The best order of 7 unequal ions in a linear harmonic trap

7 classical particles move on the x axis: 1 of kind A (charge q = 1, trap energy 0.5x²), 5 of kind B (charge q = 1, trap energy 0.5x² − 0.1x) and 1 of kind C (charge q = 4, trap energy 2x² − 2x). A pair at distance r adds qq′/r. Find the order in the ground state, and enclose its energy E₀.

Bounds, including the cost of other orders, are rounded outwards (lower ones down, upper ones up), and the closest rival's energy down and its slack up. Percentages come from the printed bounds.

In a fixed order each pair energy is convex in x′ − x, so it lies above its tangent at trial positions, a constant force qq′/r². The particles then decouple. With G the net force on one from the others and the linear term, minimizing kx²/2 − Gx, where k = q, gives E ≥ E_trial − Σ (kx − G)²/(2k) for that whole order. Take ABBBBBC at −2.623, −1.816, −1.136, −0.505, 0.114, 0.756, 1.928. For each later particle, a row gives the distance, the pair energy and the force on that particle.
A₁ | 0.807, 1.23916, 1.5355 | 1.487, 0.67249, 0.4522 | 2.118, 0.47214, 0.2229 | 2.737, 0.36536, 0.1335 | 3.379, 0.29595, 0.0876 | 4.551, 0.87893, 0.1931
B₂ | 0.68, 1.47059, 2.1626 | 1.311, 0.76278, 0.5818 | 1.93, 0.51813, 0.2685 | 2.572, 0.3888, 0.1512 | 3.744, 1.06838, 0.2854
B₃ | 0.631, 1.58479, 2.5115 | 1.25, 0.8, 0.64 | 1.892, 0.52854, 0.2794 | 3.064, 1.30548, 0.4261
B₄ | 0.619, 1.61551, 2.6099 | 1.261, 0.79302, 0.6289 | 2.433, 1.64406, 0.6757
B₅ | 0.642, 1.55763, 2.4262 | 1.814, 2.20507, 1.2156
B₆ | 1.172, 3.41297, 2.9121
particle | G | kx | slack
A₁ | −2.6248 | −2.623 | 1.6×10⁻⁶
B₂ | −1.814 | −1.816 | 2.0×10⁻⁶
B₃ | −1.1422 | −1.136 | 1.9×10⁻⁵
B₄ | −0.4983 | −0.505 | 2.2×10⁻⁵
B₅ | 0.1101 | 0.114 | 7.6×10⁻⁶
B₆ | 0.7612 | 0.756 | 1.4×10⁻⁵
C₇ | 7.708 | 7.712 | 2.0×10⁻⁶
The rows' pair energies sum to 3.92403 + 4.20868 + 4.21881 + 4.05259 + 3.7627 + 3.41297, and the trap adds 9.99109. The minimum for ABBBBBC is therefore in [33.57080, 33.57088].

trial for ABBBBBC | lower | upper | gap/E₀
equal spacing 0.8 from −2.9, matched to the equilibrium | 18 | 35 | 51%
equilibrium rounded to 0.1 | 32.86 | 33.62 | 2.3%
equilibrium rounded to 0.01 | 33.542 | 33.572 | 0.089%
equilibrium rounded to 0.001 | 33.570803 | 33.570873 | 0.00021%

The closest rival, ABBBBCB, taken at −2.58, −1.77, −1.08, −0.43, 0.22, 1.36, 2.71, has the unbalanced forces −0.0259, 0.0262, 0.0248, −0.0466, −0.0205, 0.0293, 0.0027, so it can't go below its energy less its slack, 33.5835 − 0.0024 = 33.5811. Certifying all 42 orders at their equilibria, in interval arithmetic, took 0.07 s. The table has the lowest 14 and the highest two.
rank | order | spacings | E, at least
1 | ABBBBBC | 0.81, 0.68, 0.63, 0.62, 0.64, 1.17 | 33.570869
2 | ABBBBCB | 0.81, 0.69, 0.65, 0.65, 1.14, 1.35 | 33.5833
3 | BABBBBC | 0.79, 0.68, 0.63, 0.62, 0.64, 1.17 | 33.6506
4 | BABBBCB | 0.80, 0.69, 0.65, 0.65, 1.14, 1.35 | 33.6638
5 | BBABBBC | 0.79, 0.67, 0.63, 0.62, 0.64, 1.17 | 33.718
6 | BBABBCB | 0.80, 0.68, 0.65, 0.65, 1.14, 1.35 | 33.732
7 | BBBABBC | 0.79, 0.67, 0.63, 0.62, 0.64, 1.17 | 33.781
8 | BBBABCB | 0.80, 0.68, 0.64, 0.65, 1.15, 1.35 | 33.797
9 | BBBBABC | 0.79, 0.67, 0.63, 0.61, 0.65, 1.17 | 33.843
10 | BBBBACB | 0.80, 0.68, 0.64, 0.64, 1.15, 1.35 | 33.861
11 | BBBBBAC | 0.79, 0.67, 0.63, 0.62, 0.64, 1.18 | 33.907
12 | ABBBCBB | 0.83, 0.70, 0.68, 1.15, 1.17, 0.83 | 33.972
13 | BABBCBB | 0.81, 0.71, 0.68, 1.15, 1.17, 0.83 | 34.053
14 | BBBBBCA | 0.80, 0.68, 0.64, 0.65, 1.14, 1.33 | 34.110
41 | CBBBBAB | 1.03, 0.60, 0.58, 0.60, 0.65, 0.78 | 39.18
42 | CBBBBBA | 1.03, 0.60, 0.58, 0.60, 0.65, 0.76 | 39.26
The first equilibrium's energy is at most 33.570870. So 33.570869 ≤ E₀ ≤ 33.570870, and the ground state is ABBBBBC. Any other order costs at least 0.012 more, about 0.036% of E₀.